Three different atoms in a one-dimensional trap

Atoms A, B and C of masses 2, 6 and 1 move on a continuous line, each in a harmonic trap with ħ = ω = 1. Pairs repel by gδ(x − x′), with g(AB) = 3, g(AC) = 0.5 and g(BC) = 2. E is the second level of odd parity of the internal motion, without the centre of mass's ½.

Bounds are rounded outwards (lower ones down, upper ones up). Gaps come from the printed numbers.

In mass-scaled coordinates this is a plane oscillator, where a pair of reduced mass μ makes a δ line of strength γ = g√μ: 3√(3/2) = 3.6742 for AB, 0.5√(2/3) = 0.40825 for AC and 2√(6/7) = 1.8516 for BC. Each ordering fills a wedge of angle φ, with cos²φ = (3/2) × (2/3)/2² = 1/4 (60.00°) for BAC, cos²φ = (3/2) × (6/7)/6² = 1/28 (79.11°) for ABC and cos²φ = (2/3) × (6/7)/1² = 4/7 (40.89°) for ACB. Free levels are 2, 2, 4, 4, 4, 4, 6, 6, …, and hard cores on all three pairs give 1 + 180°/60.00° in BAC, so 2 ≤ E ≤ 4.

In the free states with (1, 0) and (0, 1) quanta along and across AB, √π V = 3.6742 × [[1, 0], [0, 0]] + 0.40825 × [[1/4, 0.4330], [0.4330, 3/4]] + 1.8516 × [[1/28, −0.1856], [−0.1856, 27/28]] ≈ [[3.842, −0.167], [−0.167, 2.092]], with eigenvalues 2.076 and 3.858, so first order estimates 2 + 3.858/√π = 4.177, beyond even the hard-core value.

Weinstein weakens each line by letting it act on only n Hermite modes. With G their free resolvent, each negative eigenvalue of 1/γ + G(ε) is a level lifted above ε. Take ε = 2.85 and the mode x exp(−x²/2), which leaves 1.35 for the motion across. On one line G = Γ(−0.425)/2Γ(0.075) = −0.14213. Between lines whose directions differ by θ, √π G = Σⱼ C(2j, j) 4⁻ʲ cos²ʲ⁻¹θ (cos²θ − 2j sin²θ)/(2j + 2 − ε):
AB and AC, θ = 60.00°: √(1/4) × [−1/0.85 − (5/8)/1.15 − (33/128)/3.15 − (85/1024)/5.15 − 0.0246/7.15 + …], so the whole series gives G = −0.51407
AB and BC, θ = 79.11°: √(1/28) × [−1/0.85 − (53/56)/1.15 − (321/6272)/3.15 − 0.00229/5.15 − 9.56×10⁻⁵/7.15 + …], so G = −0.21497
AC and BC, θ = 180° − 40.89°: −√(4/7) × [−1/0.85 − (1/7)/1.15 − (12/49)/3.15 − (10/49)/5.15 − (50/343)/7.15 + …], so G = 0.62323.
On AB, AC and BC, 1/γ + G = [[0.27217 − 0.14213, −0.51407, −0.21497], [−0.51407, 2.44949 − 0.14213, 0.62323], [−0.21497, 0.62323, 0.54006 − 0.14213]], with eigenvalues −0.0087, 0.228 and 2.62. Of two free levels under 2.85, one can stay, so E ≥ 2.85. At 2.9, [[0.180, −0.503, −0.212], [−0.503, 2.357, 0.599], [−0.212, 0.599, 0.448]] lifts zero of two, too few.

Rayleigh–Ritz with polynomials in each wedge's polar coordinates gives upper bounds. Gaps are relative to the shift from 2, about 0.865.
n | trial functions | lower | upper | gap | time
1 | 6 | 2.85 | 3.11 | 30% | 0.12 s
2 | 18 | 2.8639 | 2.8678 | 0.45% | 0.14 s
4 | 60 | 2.86459 | 2.86471 | 0.014% | 0.18 s
8 | 126 | 2.864681 | 2.864698 | 0.0020% | 0.27 s
16 | 270 | 2.8646943 | 2.8646970 | 0.00031% | 0.52 s
32 | 432 | 2.86469654 | 2.86469700 | 5.3×10⁻⁵% | 1.3 s
So 2.86469654 ≤ E ≤ 2.86469700. Eight modes give 2.717 without AB (whose trial ⟨V⟩ is 0.234), 2.844 without AC (whose trial ⟨V⟩ is 0.045) and 2.845 without BC (whose trial ⟨V⟩ is 0.042).

The same methods enclose the other low levels of this symmetry.
level | free | bounds (lower at n = 8) | all cores hard
lowest | 2 | [2.714054, 2.714070] | 1 + 180°/79.11° ≈ 3.275 in ABC
third | 4 | [4.283764, 4.283767] | 3 + 180°/79.11° ≈ 5.275 in ABC
fourth | 4 | [4.652896, 4.652944] | 1 + 180°/40.89° ≈ 5.402 in ACB
fifth | 4 | [4.799028, 4.799078] | 1 + 360°/79.11° ≈ 5.551 in ABC
sixth | 4 | [4.967130, 4.967133] | 3 + 180°/60.00° ≈ 6.000 in BAC

Scaling all couplings:
g(AB), g(AC), g(BC) | lower at n = 16 | upper
0.3, 0.05, 0.2 | 2.1918084 | 2.1918085
1.5, 0.25, 1 | 2.6291588 | 2.6291598
6, 1, 4 | 3.0874080 | 3.0874155
30, 5, 20 | 3.732063 | 3.732074